A band-filling lower bound for the Hubbard model on the two-leg ladder with flux π at n = 1/2

Spin-½ electrons move on an infinite one-dimensional lattice with sites A and B in each cell. Each cell's bonds, with the far end's cell offset in brackets, are of two types:
  α: A–A(1), with t = 1; B–B(1), with t = −1
  β (rungs): A–B, with t = 2
Each site has three bonds.

  H = −Σ_bonds t T_ij + Σ_sites U d_i,

with T_ij = Σ_σ (c†_iσ c_jσ + h.c.), n_i = n_i↑ + n_i↓ and d_i = n_i↑ n_i↓. Here U = 12. There are n = 1/2 electrons per site, or 1 per cell, and e is the ground-state energy per site. How well does Pauli's principle for the Hubbard operators bound e?

Bounds are rounded outwards (lower ones down, upper ones up). Gaps and percentages come from the printed numbers.

All sites are equivalent, so a ground state averaged over lattice symmetries and spin rotations has ⟨n_iσ⟩ = 1/4. Split c_σ into ξ_σ = c_σ(1 − n_−σ) and η_σ = c_σ n_−σ. Their mean anticommutators are 3/4 and 1/4, with no cross term. On a site Σ_σ η†η = 2d and ξ†η = 0, so for any μ and λ, H − μN is a quadratic form in (ξ, η). Each level ε of the hopping matrix gives it the block [[ε − μ, ε − λ], [ε − λ, ε − μ + 6]]. Since 0 ≤ A†A ≤ {A, A†} for any sum A of these operators, the matching block of occupations lies between 0 and diag(3/4, 1/4). Its least energy f is the sum of the negative eigenvalues of that diagonal matrix times the form's block. They solve E² − τE + D = 0, with τ the product's trace and D its determinant. With both spins,
  e ≥ 0.5μ + 2 avg f(ε),
where avg is the mean over the levels.

At wave number k the levels solve ε² − 6 − 2 cos 2k = 0. Let w sum the products of t over the walks of j steps from A to each site. By j:
    1: 2 on B; 1 on A(−1), A(1). Σw² = 6.
    2: 6 on A; 1 on A(−2), A(2). Σw² = 38.
    3: 12 on B; 7 on A(−1), A(1); 2 on B(−2), B(2); 1 on A(−3), A(3). Σw² = 252.
    4: 38 on A; 12 on A(−2), A(2); 1 on A(−4), A(4). Σw² = 1734.
    5: 76 on B; 50 on A(−1), A(1); 24 on B(−2), B(2); 13 on A(−3), A(3); 2 on B(−4), B(4); 1 on A(−5), A(5). Σw² = 12276.
    6: 252 on A; 111 on A(−2), A(2); 18 on A(−4), A(4); 1 on A(−6), A(6). Σw² = 88796.
The moment M_j = avg ε^j is (−1)^j w at the start, and M_2j = Σw². So M_2 = 6, M_4 = 38, M_6 = 252 and M_8 = 1734, and odd ones vanish.

A site's |t| add up to 4, so x = ε/4 lies in [−1, 1], and any polynomial p(x) ≤ f there gives a bound. It suffices that p ≤ 0, p ≤ τ and p² − τp + D ≥ 0, which exact root isolation confirms. The mean of x^j is M_j/4^j.
  μ = −0.8, λ = −2.9: τ = ε + 2.3, D = 0.3375ε − 0.556875, p = −1.102x² + 1.096x − 0.274, and −0.4 + 2(−0.274 − 1.102 × 0.375) gives e ≥ −1.7745.
  μ = −2.3, λ = −2.7: τ = ε + 3.8, D = 0.975ε + 2.2125, p = −3.273x⁴ + 1.179x³ + 1.69x² − 0.324x − 0.247, and −1.15 + 2(−0.247 + 1.69 × 0.375 − 3.273 × 19/128) gives e ≥ −1.3482.
  μ = −2.4, λ = −2.6: τ = ε + 3.9, D = 1.05ε + 2.5125, p = −2.649x⁶ + 4.045x⁵ − 0.264x⁴ − 2.034x³ + 0.652x² + 0.255x − 0.106, and −1.2 + 2(−0.106 + 0.652 × 0.375 − 0.264 × 19/128 − 2.649 × 63/1024) gives e ≥ −1.3274.
For the last, with each entry rounded from its exact value:
ε | τ | D | roots | f | p
−4 | −0.100 | −1.688 | −1.350, 1.250 | −1.350 | −4.633
−3 | 0.900 | −0.638 | −0.467, 1.367 | −0.467 | −0.587
−2 | 1.900 | 0.413 | 0.250, 1.650 | 0 | −0.001
−1 | 2.900 | 1.463 | 0.650, 2.250 | 0 | −0.103
0 | 3.900 | 2.513 | 0.814, 3.086 | 0 | −0.106
1 | 4.900 | 3.563 | 0.888, 4.012 | 0 | −0.031
2 | 5.900 | 4.613 | 0.928, 4.972 | 0 | −0.001
3 | 6.900 | 5.663 | 0.952, 5.948 | 0 | −0.001
4 | 7.900 | 6.713 | 0.968, 6.932 | 0 | −0.101

Upper bounds come from trial states. Uncorrelated sites, filled at random so as to minimize just the on-site terms, have energy 0. A Hartree–Fock state (local spins up to 0.25, a net spin of 0.25 per site) gives e ≤ −1.2160. A matrix-product state of bond dimension 16 gives e ≤ −1.2160, with Sᶻ = 1/2 per cell. A gap is the distance from a lower bound to −1.2160, relative to the energy 1.2160 gained over the uncorrelated sites.

Higher degrees use longer walks:
highest degree allowed | μ | λ | lower bound | gap | seconds
2 | −0.8 | −2.9 | −1.7745 | 46% | 0.2
4 | −2.3 | −2.7 | −1.3482 | 11% | 0.2
6 | −2.4 | −2.6 | −1.3274 | 9.2% | 0.2
8 | −2.24 | −2.62 | −1.3141 | 8.1% | 0.2
12 | −2.24 | −2.61 | −1.3096 | 7.7% | 0.4
16 | −2.23 | −2.6 | −1.3093 | 7.7% | 1
24 | −2.27 | −2.6 | −1.3075 | 7.5% | 3

Bounding the two parts of H separately gives −1.3503 for the free band (at degree 24) and 0 for the on-site term, a gap of 11%. The table's last row closes 32% of that. With λ = μ, so that no multiple of ξ†η = 0 is added to H − μ Σ c†c, degree 24 gives −1.3153 in place of −1.3075.

Anderson's bound instead spreads one cell of H − μN over equivalent terms of an operator h on the sites A0 B0 A1 B1 A2 B2, numbered from 1, and takes its lowest level over all particle numbers. Symmetries may change signs of c, so within a type a hopping on a bond of opposite t counts with a minus sign. Sites are named by position, so B1 is site B of cell 1. The best weights, at μ = −0.89, round to
  h = −(T_13 + T_35)/2 + (T_24 + T_46)/2 − 0.5(T_12 + T_56)/2 − 1.5 T_34 + 2.92(d_1 + d_5)/2 + 2.92(d_2 + d_6)/2 + 9.08 d_3 + 9.08 d_4 + 0.48(n_1 + n_5)/2 + 0.48(n_2 + n_6)/2 + 0.41 n_3 + 0.41 n_4.
With 0, 1, 2, … electrons the lowest levels are about 0.00, −1.36, −1.603, −1.613, −1.604, −1.13, −0.35, 1.23, 3.00, 5.20, 7.55, 16.52, 27.56. The proved minimum gives e ≥ [−1.6126 − 0.89]/2 = −1.2513. A separate certificate, not shown, has less rounded coefficients, and its own minimum over all particle numbers gives −1.2511.
Below, U varies, and new upper bounds are from mean-field states.
U | separate parts | degree 24 | cluster | upper bound
3 | −1.3503 | −1.3127 | −1.3199 | −1.2246
6 | −1.3503 | −1.3095 | −1.2793 | −1.2160
12 | −1.3503 | −1.3075 | −1.2511 | −1.2160
24 | −1.3503 | −1.3064 | −1.2409 | −1.2160
48 | −1.3503 | −1.3058 | −1.2355 | −1.2160
The cluster beats the degree-24 bound at U = 6, 12, 24 and 48.

Result: −1.2511 ≤ e ≤ −1.2160, a gap of 2.9%. The lower bound comes from the separate certificate for the cluster.